The best shape of cluster for the t–Jz model on the body-centred cubic lattice at n = 2/5

Spin-½ electrons move on an infinite three-dimensional lattice, and the operators c are projected so that no site is doubly occupied. The bond vectors, in the lattice basis, are (1,0,0), (0,1,0), (0,0,1), (1,1,1). Each site has eight bonds.

  H = Σ_bonds [−t T_ij + Jz(Sᶻ_i Sᶻ_j − (1/4) n_i n_j)],

with T_ij = Σ_σ (c†_iσ c_jσ + h.c.), n_i = n_i↑ + n_i↓ and S_i the spin at i. Here t = 1 and Jz = 1.5. There are n = 2/5 electrons per site, with any magnetization, and e is the ground-state energy per site.

Which of these clusters of seven sites gives the highest lower bound on e? Sites are named by position, so 100 is the site at (1,0,0).
  (a) 000 001 002 012 102 111 222
  (b) 010 011 101 111 112 211 222
  (c) 000 011 101 111 121 211 222
  (d) 000 001 010 111 211 212 222
  (e) 010 011 012 101 111 112 222
  (f) 000 001 010 011 012 021 111
  (g) 000 001 010 011 100 101 110
  (h) 000 001 010 011 100 101 111
  (i) 000 001 010 011 101 111 112

Bounds are rounded outwards (lower ones down, upper ones up), and a tiny safety margin can shift even round values. Gaps come from the printed numbers.

Averaging a ground state over the lattice's symmetries keeps its energy and gives equivalent terms equal means. So if a cluster operator h has the same total coefficient, for each type of term, as one cell of H − μ Σ n_i, then e − 0.4μ = ⟨h⟩, which is at least the lowest level λ of h over all sectors of particle number and Sᶻ. Each bound has its own best μ, and a cluster's means refer to a mixture of the lowest states of h with the right density. A cell has four bonds, so with the sites numbered as listed, equal weights are:
cluster | bonds | shape | weight of a bond | of a site
(a) | 12 16 23 34 35 67 | tree | 2/3 | 1/7
(b) | 12 24 34 45 46 47 | tree | 2/3 | 1/7
(c) | 14 24 34 45 46 47 | star | 2/3 | 1/7
(d) | 12 13 14 45 47 56 67 | 4-ring, three dangling sites | 4/7 | 1/7
(e) | 12 23 25 36 45 56 57 | 4-ring, three dangling sites | 4/7 | 1/7
(f) | 12 13 17 24 34 45 46 47 | three 4-rings, two dangling sites | 1/2 | 1/7
(g) | 12 13 15 24 26 34 37 56 57 | three 4-rings | 4/9 | 1/7
(h) | 12 13 15 17 24 26 34 47 56 67 | seven 4-rings | 2/5 | 1/7
(i) | 12 13 16 24 25 27 34 46 56 67 | eight 4-rings | 2/5 | 1/7

Upper bounds come from trial states. Uncorrelated sites, filled at random, have energy −0.24. A Fermi sea with one fixed spin direction on each site (a net spin of 0.20 per site) gives e ≤ −1.2325. Separate rods holding 7/12 of the bonds, in matrix-product states of bond dimension 50, give e ≤ −1.1848. A gap is the distance from a lower bound to −1.2325, relative to the energy −0.24 + 1.2325 = 0.9925 gained over the uncorrelated sites.

Each bound is at its best μ. N lists the particle numbers in one optimal mixture, with uncertified probabilities.
cluster | equal weights | optimized weights | gap | N | seconds
(a) | −2.8065 | −2.6478 | 143% | 2 (0.20), 3 (0.80) | 0.9
(b) | −2.6982 | −2.4033 | 118% | 2 (0.39), 3 (0.49), 4 (0.06), 5 (0.06) | 0.7
(c) | −2.4733 | −2.2608 | 104% | 2 (0.60), 4 (0.40) | 0.5
(d) | −2.7241 | −2.5522 | 133% | 2 (0.20), 3 (0.80) | 0.8
(e) | −2.6127 | −2.4490 | 123% | 2 (0.20), 3 (0.80) | 1
(f) | −2.4842 | −2.3498 | 113% | 2 (0.22), 3 (0.76), 4 (0.02) | 0.7
(g) | −2.4208 | −2.3865 | 116% | 2 (0.60), 4 (0.40) | 0.4
(h) | −2.3533 | −2.3024 | 108% | 2 (0.44), 3 (0.33), 4 (0.22), 5 (0.01) | 0.6
(i) | −2.3712 | −2.3395 | 112% | 2 (0.20), 3 (0.80) | 0.5

Cluster (c) is best after optimization, while with equal weights (h) is best. More bonds do not settle it: (h) has 10, against 6 in (c). Reweighting helps (b) most, by 0.2949.

The weights of (a), at μ = −4.2, round to
  h = −0.93 T_12 − 0.52 T_16 − 1.31 T_23 − 1.05(T_34 + T_35)/2 − 0.19 T_67 + 2.1 Sᶻ_1 Sᶻ_2 + 1.46 Sᶻ_1 Sᶻ_6 + 1.01 Sᶻ_2 Sᶻ_3 + 0.82(Sᶻ_3 Sᶻ_4 + Sᶻ_3 Sᶻ_5)/2 + 0.61 Sᶻ_6 Sᶻ_7 − 0.45 n_1 n_2 − 0.15 n_1 n_6 − 0.91 n_2 n_3 + 0.13(n_3 n_4 + n_3 n_5)/2 − 0.12 n_6 n_7 + 0.93 n_1 + 1.36 n_2 + 1.11 n_3 + 0.17(n_4 + n_5)/2 + 0.46 n_6 + 0.17 n_7.
With 0, 1, 2, … electrons the lowest levels are about 0.00, −0.73, −0.969, −0.967, −0.88, −0.64, −0.12, 1.20. The proved minimum gives e ≥ −0.9694 − 4.2 × 0.4 = −2.6494. A separate certificate, not shown, has less rounded coefficients, and its own minimum over all particle numbers gives −2.6478.

The weights of (h), at μ = −1.86, round to
  h = −0.88(T_12 + T_17)/2 − 1.29(T_13 + T_15)/2 − 1.41(T_24 + T_26 + T_47 + T_67)/4 − 0.42(T_34 + T_56)/2 + 2.34(Sᶻ_1 Sᶻ_2 + Sᶻ_1 Sᶻ_7)/2 + 1.9(Sᶻ_1 Sᶻ_3 + Sᶻ_1 Sᶻ_5)/2 + 1.99(Sᶻ_2 Sᶻ_4 + Sᶻ_2 Sᶻ_6 + Sᶻ_4 Sᶻ_7 + Sᶻ_6 Sᶻ_7)/4 − 0.23(Sᶻ_3 Sᶻ_4 + Sᶻ_5 Sᶻ_6)/2 − 0.14(n_1 n_2 + n_1 n_7)/2 − 0.84(n_1 n_3 + n_1 n_5)/2 − 0.7(n_2 n_4 + n_2 n_6 + n_4 n_7 + n_6 n_7)/4 + 0.18(n_3 n_4 + n_5 n_6)/2 + 0.84 n_1 + 0.38(n_2 + n_7)/2 + 0.4(n_3 + n_5)/2 + 0.24(n_4 + n_6)/2.
The levels are about 0.00, −0.90, −1.558, −1.559, −1.558, −1.557, −1.34, −1.14. The proved minimum gives e ≥ −1.5591 − 1.86 × 0.4 = −2.3031. A separate certificate with less rounded coefficients gives −2.3024.

For (c), at μ = −1.48, h is the sum over rows of the coefficient times the average of the operators.
operators | equal share | mean at equal shares (uncertified) | optimized coefficient, rounded
n_i, total 1.48:
  n_1, n_2, n_3, n_5, n_6, n_7 | 6/7 | 0.36 | −0.05
  n_4 | 1/7 | 0.63 | 1.53
The terms that leave no choice add −4(T_14 + T_24 + T_34 + T_45 + T_46 + T_47)/6 + 6(Sᶻ_1 Sᶻ_4 + Sᶻ_2 Sᶻ_4 + Sᶻ_3 Sᶻ_4 + Sᶻ_4 Sᶻ_5 + Sᶻ_4 Sᶻ_6 + Sᶻ_4 Sᶻ_7)/6 − 1.5(n_1 n_4 + n_2 n_4 + n_3 n_4 + n_4 n_5 + n_4 n_6 + n_4 n_7)/6.
The levels are about 0.00, −1.04, −1.669, −1.668, −1.669, −1.666, −1.664, −1.52. The proved minimum gives e ≥ −1.6689 − 1.48 × 0.4 = −2.2609. A separate certificate with less rounded coefficients gives −2.2608. Equal weights let ⟨n_4⟩ exceed ⟨n_1⟩ by 0.27, and the optimum brings both to about 0.40.

The gap 1.0283 of (c) splits among the terms of H by the difference of their uncertified means:
term | coefficient per site | mean in the bound | in the best trial state | part of the gap
T_ij | −4 | 0.4937 | 0.2542 | 0.958
Sᶻ_i Sᶻ_j | 6 | −0.0167 | 0.0000 | 0.100
n_i n_j | −1.5 | 0.1239 | 0.1439 | −0.030

Two shapes can share H, each adding its own λ. Pairing (c) with (a), (b), (d), (e), (f), (g), (h) or (i) gains nothing at this precision.

Result: −2.2608 ≤ e ≤ −1.2325, a gap of 104%. The lower bound comes from the separate certificate for cluster (c).

With Jz tripled, the optimized bounds become (a) −3.6001, (b) −3.6001, (c) −3.6001, (d) −3.6001, (e) −3.6001, (f) −3.6001, (g) −3.6001, (h) −3.6001 and (i) −3.6001, so now (a), (b), (c), (d), (e), (f), (g), (h) and (i) tie for best.